Consistent marginals for the spin-½ Heisenberg chain

Each site n ∈ ℤ has a spin Sₙ of length ½ (ħ = 1), and

H = Σₙ Sₙ·Sₙ₊₁.

Bound the ground-state energy per site, e, by requiring a cluster's density matrix to look translation invariant.

Gaps and percentages come from the printed, rounded numbers.

On S₁…S₆, sharing each term equally among its copies gives

K = (1/5) (S₁·S₂ + S₂·S₃ + S₃·S₄ + S₄·S₅ + S₅·S₆),

whose translates add up to H. The sectors of K begin at −0.49872 for total spin 0 (5 multiplets), −0.400 for 1 (9), −0.123 for 2 (5) and 0.25 for 3 (1). So e ≥ −0.4988 (bounds are verified and rounded outwards). Averaged over translations, the true state has the same reduced density matrix (marginal) on S₁…S₅ and S₂…S₆, and minimizing ⟨K⟩ under that condition raises the bound to −0.4672. To see what matters, each row below requires one more operator to have the same mean on all its copies in the cluster. Each was picked for its gain and simplicity, from up to 13 tried at that step.

operator | copies' means in the previous optimal density matrix | e ≥ | part of the full gain so far
Sₙ·Sₙ₊₁ | −0.67, −0.28, −0.61, −0.28, −0.67 | −0.4672 | 100%

The multipliers of these conditions add terms that cancel between translates. Rounded, they give the certificate

K′ = (1/12) S₁·S₂ + 0.25 S₂·S₃ + (1/3) S₃·S₄ + 0.25 S₄·S₅ + (1/12) S₅·S₆.

The sectors of K′ begin at −(2 + √13)/12 ≈ −0.46713 for total spin 0, −0.440 for 1, −0.255 for 2 and 0.25 for 3. So e ≥ −0.4672.

On S₁…S₇, equal shares give −0.4728, and equal marginals on S₁…S₆ and S₂…S₇ give −0.4564.

operator | copies' means in the previous optimal density matrix | e ≥ | part of the full gain so far
Sₙ·Sₙ₊₁ | −0.61, −0.35, −0.46, −0.46, −0.35, −0.61 | −0.4564 | 100%

Rounded, the multipliers of these conditions give

K″ = 0.08 S₁·S₂ + 0.16 S₂·S₃ + 0.26 S₃·S₄ + 0.26 S₄·S₅ + 0.16 S₅·S₆ + 0.08 S₆·S₇.

The sectors of K″ begin at −0.45732 for total spin ½, −0.377 for 3/2, −0.180 for 5/2 and 0.25 for 7/2. So e ≥ −0.4574. The last row's −0.4564 uses the multipliers before rounding, in a separate certificate.

Matrix-product states of bond dimension χ give e ≤ −0.427 (χ = 2), −0.441 (χ = 4), −0.4428 (χ = 8), −0.4430 (χ = 16) and −0.4431 (χ = 32). The best product state found has −0.2500, so the correlation energy is about 0.1931. The table's three lower bounds impose no condition, equal means for the terms of H, and equal marginals. The gap from the third to −0.4431 is given relative to the correlation energy.

cluster | states | no condition | terms of H | marginals | gap | time
S₁S₂ | 4 | −0.75 | −0.75 | −0.75 | 159% | 0.01 s
S₁S₂S₃ | 8 | −0.5 | −0.5 | −0.5 | 29% | 0.01 s
S₁…S₄ | 16 | −0.539 | −0.5 | −0.5 | 29% | 0.01 s
S₁…S₅ | 32 | −0.482 | −0.4672 | −0.4672 | 12% | 0.02 s
S₁…S₆ | 64 | −0.4988 | −0.4672 | −0.4672 | 12% | 0.03 s
S₁…S₇ | 128 | −0.4728 | −0.4564 | −0.4564 | 6.9% | 0.04 s
S₁…S₈ | 256 | −0.483 | −0.4564 | −0.4564 | 6.9% | 0.06 s
S₁…S₉ | 512 | −0.4671 | −0.4516 | −0.4516 | 4.4% | 0.2 s
S₁…S₁₀ | 1024 | −0.474 | −0.4516 | −0.4516 | 4.4% | 2 s

Hence −0.4516 ≤ e ≤ −0.4431. The lower bound comes from the marginals on S₁…S₉, by a separate certificate that is not printed. On S₁…S₁₀, operators outside H add nothing to the digits of −0.4516.

uncertified mean | optimum on 6 spins | on 10 | trial state
Sₙ·Sₙ₊₁ | −0.467 | −0.452 | −0.443

The optimum has entropy under 0.01 bits on S₁…S₆ but 1.00 on S₁…S₅, a drop that no translation-invariant state can have. On S₁…S₁₀ the drop is 1.0 bits.